Proving the ground-state spin of a seven-site cluster with eight bonds as the repulsion varies

The seven sites have one orbital each, and the eight bonds are 1–2–3–4–5, 1–4, 2–5, 2–7 and 4–6. The Hamiltonian is H = −t Σ hᵢⱼ + U Σ nᵢ↑nᵢ↓ + V Σ (nᵢ − 1)(nⱼ − 1), where hᵢⱼ = Σσ (c†ᵢσ cⱼσ + h.c.) hops along a bond. Here t = 1 and V = 2 on the bonds, so energies are in units of t.

E(S) is the finite model's lowest energy with four electrons and total spin S. Which spin is lowest at each point of 12 ≤ U ≤ 24?

Lower bounds are rounded down, intervals where the spin is proved are rounded inwards, and those that contain a crossing outwards. Percentages come from the printed intervals.

The one-electron levels are ±2.646, ±1 and 0 (three times), so four free electrons close a shell below a gap of 1.000. Values on a grid prove nothing in between, but each E is a minimum of functions linear in U, and so is concave. It therefore lies above the chord through any two lower bounds, between their points, and below the straight line ⟨H(U)⟩ of any one trial state, whose slope is that state's number of doubly occupied sites. The lower bounds below come from verified Cholesky factorizations (the numbers of multiplets are 196 for S = 0 and 210 for S = 1; 0.2 s in all), and the lines from the lowest state at each point, rounded upwards.

U | E(0) ≥ | line above E(0) | E(1) ≥ | line above E(1) | other spins ≥
12 | −3.8522 | −6.5369 + 0.2238U | −3.4005 | −4.9554 + 0.1296U | −2.3482
20 | −3.0015 | −3.9804 + 0.049U | −2.9577 | −3.4714 + 0.0257U | −2.3482
22 | −2.9156 | −3.7438 + 0.0377U | −2.9117 | −3.3629 + 0.0206U | −2.3482
24 | −2.8486 | −3.5635 + 0.0298U | −2.8747 | −3.2764 + 0.0168U | −2.3482

The lines above E(0) from U = 12 and 20 meet at U ≈ 14.625, at a height of −3.2638. The nearest rival chord, under E(1), is at −3.2552 there and clears both ends too, so S = 0 on that whole interval. Between U = 22 and 24, the chord under E(1) minus the line −3.7438 + 0.0377U above E(0) goes from 0.0027 to −0.0357, which gives S = 0 from 22 up to 22.14. Between U = 24 and 22, the chord under E(0) minus the line −3.2764 + 0.0168U above E(1) goes from 0.0246 to −0.0088, which gives S = 1 from 24 down to 22.527. The points were chosen one at a time, each near the middle of a long stretch that was still open. Using every interval's chords and the lines from its two ends, they decide this much:

point added | proved | share of the range left open
12 and 24 | S = 0 on (12, 14.5); S = 1 on (23.64, 24) | 76%
20 | S = 0 on (12, 21.51); S = 1 on (22.86, 24) | 11%
22 | S = 0 on (12, 22.14); S = 1 on (22.46, 24) | 2.7%

The singlet and the triplet cross somewhere in 22.14 ≤ U ≤ 22.46. At U = 22 their lines' slopes are 0.0377 and 0.0206, so raising U favours the triplet.